Lower bounds from spin-reflection positivity for a 2×6 ladder in the attractive Hubbard model

The 12 sites have one orbital each, and the 16 bonds are 1–2–3–4–5–6, 7–8–9–10–11–12, 1–7, 2–8, 3–9, 4–10, 5–11 and 6–12. The Hamiltonian is H = −t Σ hᵢⱼ + U Σ nᵢ↑nᵢ↓, where hᵢⱼ = Σσ (c†ᵢσ cⱼσ + h.c.) hops along a bond. Here t = 1 and U = −2, so energies are in units of t.

E(N) is the lowest energy of this finite lattice model with N electrons. We certify E(12) and its even neighbours.

Bounds are rounded outwards (lower ones down, upper ones up), unless marked ≈. Differences and percentages come from the printed numbers, and errors marked < are rounded up.

Every multiplet of 12 electrons has a state with six of each spin. Its amplitudes form a 924×924 matrix W, indexed by the up and down occupations a and b. H acts as L(W) = TW + WT + D∘W, where T is the one-body operator for six spinless fermions, ∘ multiplies entries and D(a, b) = −2a·b. So D is minus a Gram matrix.

Replacing a Hermitian W by |W| can't raise that term and changes no other, so some lowest state has W₀ ⪰ 0 (Lieb). If W ≻ 0 and L(W) ⪰ eW, then E(12) tr(W₀W) = tr(W₀L(W)) ≥ e tr(W₀W). This matrix form of Barta's bound needs only 924×924 factorizations for 853,776 amplitudes. The one-electron levels are ±2.802, ±2.247, ±1.445, ±0.802, ±0.555 and ±0.247. W = 1 has L(W) = 2T − 12, so the lowest six give e ≈ 2×(−8.098) − 12 = −28.196. The best determinant found gives −22.37632 and a converged Lanczos vector −23.10309. Errors below are measured from the latter, as shares of the correlation energy between the two, 0.72677.

The matrix exp(−βT) is a number-projected BCS state, and multiplying its entries by exp(−gD), a Gutzwiller factor, keeps it positive. With tr W² = 1 and δ = 10⁻⁷ added to the diagonal, the largest e and the Rayleigh quotient bracket E(12) (a dash is below −100):

β | g = 0 | g = 0.05 | g = 0.1 | g = 0.2 | g = 0.3
0.3 | [−25.1, −19.6] | [−25.3, −19.1] | [−25.5, −18.7] | [−25.9, −17.8] | [−26.2, −16.9]
0.5 | [−24.3, −21.5] | [−24.4, −21.2] | [−24.6, −20.9] | [−25.0, −20.1] | [−25.4, −19.1]
0.7 | [−51, −22.18] | [−25.5, −22.12] | [−23.97, −21.9] | [−24.4, −21.3] | [−24.8, −20.5]
1.5 | [–, −22.47] | [−55, −22.73] | [−30.2, −22.87] | [−24.3, −22.80] | [−24.3, −22.32]
3 | [–, −22.33] | [−70, −22.66] | [−49, −22.88] | [−39, −22.99] | [−35, −22.69]
10 | [–, −22.19] | [–, −22.53] | [–, −22.77] | [–, −22.91] | [–, −22.65]

The best lower bound here, at β = 0.7 and g = 0.1, errs by 119%, and the best upper bound, at β = 3 and g = 0.2, by 16%. The latter state's own lower bound is worse than that of W = 1. Lanczos vectors grown from W = 1 needn't be positive, so δ is tuned for their lower bounds.

steps | least eigenvalue of W | δ | E(12) ≥ | error | E(12) ≤ | error
4 | −0.03 | 0.1 | −25.68 | 355% | −21.041 | 284%
8 | −0.01 | 0.1 | −24.00 | 123% | −22.751 | 48%
12 | −0.003 | 0.1 | −25.15 | 282% | −23.058 | 6.2%
16 | −8×10⁻⁴ | 0.01 | −24.72 | 222% | −23.0991 | 0.55%
24 | −5×10⁻⁵ | 3×10⁻⁴ | −23.21 | 15% | −23.10307 | 0.0028%
32 | −2×10⁻⁷ | 3×10⁻⁵ | −23.1091 | 0.83% | −23.10309 | <0.002%

After 82 Lanczos steps, W's eigenvalues begin 0.860, 0.309, 0.175, 0.165 and 0.125. With δ = 10⁻⁷ it proves −23.10311 ≤ E(12) ≤ −23.10309, in 6.9 s. Other sectors go the same way.

N | size of W | free electrons | E(N) ≥ | E(N) ≤ | E(N) − E(N − 2)
6 | 220 | −12.988 | −14.9927 | −14.9926 | –
8 | 495 | −14.592 | −18.0405 | −18.0404 | [−3.0479, −3.0477]
10 | 792 | −15.702 | −20.7636 | −20.7635 | [−2.7232, −2.7230]
12 | 924 | −16.196 | −23.1032 | −23.1030 | [−2.3397, −2.3394]
14 | 792 | −15.702 | −24.7636 | −24.7635 | [−1.6606, −1.6603]
16 | 495 | −14.592 | −26.0405 | −26.0404 | [−1.2770, −1.2768]

So at N = 12 the next pair costs 0.6788 to 0.6794 more than the last, against 0.988 for free electrons.